Weighted cluster bounds for the Hubbard model on the honeycomb bilayer at n = 1

Spin-½ electrons move on an infinite two-dimensional lattice with sites A, B, C and D in each cell. Each cell's bonds, with the far end's cell offset in brackets, are of two types:
  α: A–B, C–D, B–A(1,0), D–C(1,0), B–A(0,1), D–C(0,1), with t = 1
  β (between the layers): A–C, B–D, with t = 0.7
Each site has four bonds.

  H = −Σ_bonds t T_ij + Σ_sites (U/2) q_i²,

with T_ij = Σ_σ (c†_iσ c_jσ + h.c.) and q_i = n_i − 1. Here U = 16. There is n = 1 electron per site, and e is the ground-state energy per site. How well do clusters of 2 to 8 sites, and stars, bound e from below?

Bounds are rounded outwards (lower ones down, upper ones up), and levels are rounded down unless marked “about”. Unless stated otherwise, gaps and percentages come from the printed numbers.

Single bonds. Sharing each site's terms equally among its bonds writes H as a sum of two-site operators h.
  α, 6 per cell: h = −T_12 + 2(q_1² + q_2²). Its covalent and even ionic singlets form [[0, −2], [−2, 4]]. With N = 0 to 4 electrons the lowest levels are 4, 1, 2 − 2√2 ≥ −0.8285, 1 and 4.
  β, 2 per cell: h = −0.7 T_12 + 2(q_1² + q_2²). Its covalent and even ionic singlets form [[0, −1.4], [−1.4, 4]]. The levels are 4, 1.3, 2 − 0.2√149 ≥ −0.4414, 1.3 and 4.
The minima add, so e ≥ [6 × (−0.8285) + 2 × (−0.4414)]/4 ≥ −1.4635.

Stars. Give each site its own terms and half of each of its bonds. Its neighbours then enter through a single orbital 2, with hopping ½√(Σt²).
  Σt² = 3 × 1² + 0.7², so h = −√0.8725 T_12 + 8 q_1², with lowest levels 8, −0.1077, 4 − 0.1√1949 ≥ −0.4148, −0.1077 and 8 for N = 0 to 4.
So e ≥ 4 × (−0.4148)/4 = −0.4148.

Upper bounds come from trial states. Uncorrelated sites, filled at random so as to minimize just the on-site terms, have energy 0. A Hartree–Fock state (local spins up to 0.49, hardly any net spin) gives e ≤ −0.2152. Separate strips holding 7/8 of the bonds, in matrix-product states of bond dimension 120, give e ≤ −0.2184. A gap is the distance from a lower bound to −0.2184, relative to the energy 0.2184 gained over the uncorrelated sites.

Anderson's clusters. Averaging a ground state over the lattice's symmetries keeps its energy and gives equivalent terms equal means. All sites are equivalent. So if a cluster operator h has the same total coefficient, for each type of term, as one cell of H, then 4e = ⟨h⟩, which is at least the lowest level λ of h over all sectors of particle number and Sᶻ. Particle–hole symmetry makes a chemical potential unnecessary. A cluster's means refer to the lowest state of h, or to a mixture if there are several. The table gives the lower bound on e when each total is shared equally, and when the shares are optimized. Sites are named by position, so B10 is site B of cell (1,0).
row | sites | shape | bonds | largest sector | equal weights | optimized | gap | seconds
(a) | A00 B00 C00 | path | 1α 1β | 9 | −1.3706 | −1.0292 | 371% | <0.1
(b) | A00 B00 C00 D00 | 4-ring | 2α 2β | 36 | −1.0082 | −1.0082 | 362% | <0.1
(c) | A00 B00 D00 A01 | star | 2α 1β | 36 | −0.7908 | −0.5142 | 135% | <0.1
(d) | A00 B00 C00 D00 A01 | 4-ring, one dangling site | 3α 2β | 100 | −0.7321 | −0.5076 | 132% | 0.4
(e) | A00 B00 D00 A01 A10 | star | 3α 1β | 100 | −0.6324 | −0.3566 | 63% | 0.1
(f) | A00 B00 C00 D00 A01 C01 | two 4-rings | 4α 3β | 400 | −0.6171 | −0.4924 | 125% | 0.3
(g) | A00 B00 C00 D00 A01 A10 | 4-ring, two dangling sites | 4α 2β | 400 | −0.6099 | −0.3502 | 60% | 0.8
(h) | A00 B00 C00 D00 A01 C01 A10 | two 4-rings, one dangling site | 5α 3β | 1225 | −0.5483 | −0.3439 | 57% | 1
(i) | A00 B00 C00 D00 A01 C01 A10 C10 | three 4-rings | 6α 4β | 4900 | −0.5033 | −0.3290 | 51% | 3
Optimized, (e) with 5 sites beats every equal-weight row. At equal size, optimized (c) beats (b), (e) beats (d) and (g) beats (f) despite having fewer bonds.

Number the sites as listed, from 1. Row (a) has bonds α 12, β 13. Its optimized weights round to
  h = −6 T_12 − 1.4 T_13 + 23.35 q_1² + 8.66 q_2² − 0.01 q_3².
With 0, 1, 2, … electrons the lowest levels are about 32.00, 6.44, −4.121, −4.116, −4.121, 6.44, 32.00. The proved minimum gives e ≥ −4.1208/4 = −1.0302. A separate certificate, not shown, has less rounded coefficients, and its own minimum over all particle numbers gives −1.0292.

Row (e) has bonds α 12 24 25, β 23. Its optimized weights round to
  h = −6(T_12 + T_24 + T_25)/3 − 1.4 T_23 + 4.61(q_1² + q_4² + q_5²)/3 + 27.43 q_2² − 0.04 q_3².
The levels are about 32.00, 4.05, 1.26, −0.10, −1.400, −1.426, −1.400, −0.10, 1.26, 4.05, 32.00. The proved minimum gives e ≥ −1.4261/4 ≥ −0.3566.

Row (g) has bonds α 12 25 26 34, β 13 24. Its optimized weights round to
  h = −2.06 T_12 − 3.89(T_25 + T_26)/2 − 0.05 T_34 − 0.12 T_13 − 1.28 T_24 + 2.04 q_1² + 26.94 q_2² − 0.02 q_3² + 0.46 q_4² + 2.58(q_5² + q_6²)/2.
The levels are about 32.00, 4.54, 1.63, 0.18, −0.93, −1.404, −1.401, −1.404, −0.93, 0.18, 1.63, 4.54, 32.00. The proved minimum gives e ≥ −1.4044/4 = −0.3511. A separate certificate with less rounded coefficients gives −0.3502.

Row (i) has bonds α 12 25 27 34 46 48, β 13 24 56 78. In its certificate, h is the sum over rows of the coefficient times the average of the operators.
operators | equal share | mean at equal shares (uncertified) | optimized coefficient, rounded
T_ij on β bonds, total −1.4:
  T_13, T_56, T_78 | 3/4 | 0.22 | −0.16
  T_24 | 1/4 | 0.10 | −1.24
q_i², total 32:
  q_1², q_3², q_5², q_6², q_7², q_8² | 3/4 | 0.04 | 4.03
  q_2², q_4² | 1/4 | 0.10 | 27.97
The terms that leave no choice add −6(T_12 + T_25 + T_27 + T_34 + T_46 + T_48)/6.
The levels are about 32.00, 16.57, 3.36, 2.17, 1.01, 0.38, −0.25, −0.77, −1.316, −0.77, −0.25, 0.38, 1.01, 2.17, 3.36, 16.57, 32.00. The proved minimum gives e ≥ −1.3160/4 = −0.3290. Equal weights let ⟨T_13⟩ exceed ⟨T_24⟩ by 0.12, and the optimum brings both to about 0.16.

Reweighting (i) gains 0.1743, or 61% of its gap at equal weights. By the unrounded bounds of separate runs, reweighting only q_i² gives 61% of that gain and only T_ij gives 1%.

The gap 0.1106 of (i) splits among the terms of H by the difference of their uncertified means:
term | coefficient per site | mean in the bound | in the best trial state | part of the gap
T_ij on α bonds | −1.5 | 0.4235 | 0.2447 | 0.268
T_ij on β bonds | −0.35 | 0.1605 | 0.1686 | −0.003
q_i² | 8 | 0.0453 | 0.0260 | −0.154

Result: −0.3290 ≤ e ≤ −0.2184, a gap of 51%. The lower bound comes from row (i), as worked above. The best mean-field energy found, −0.2152, is too high by 0.0032 to 0.1138.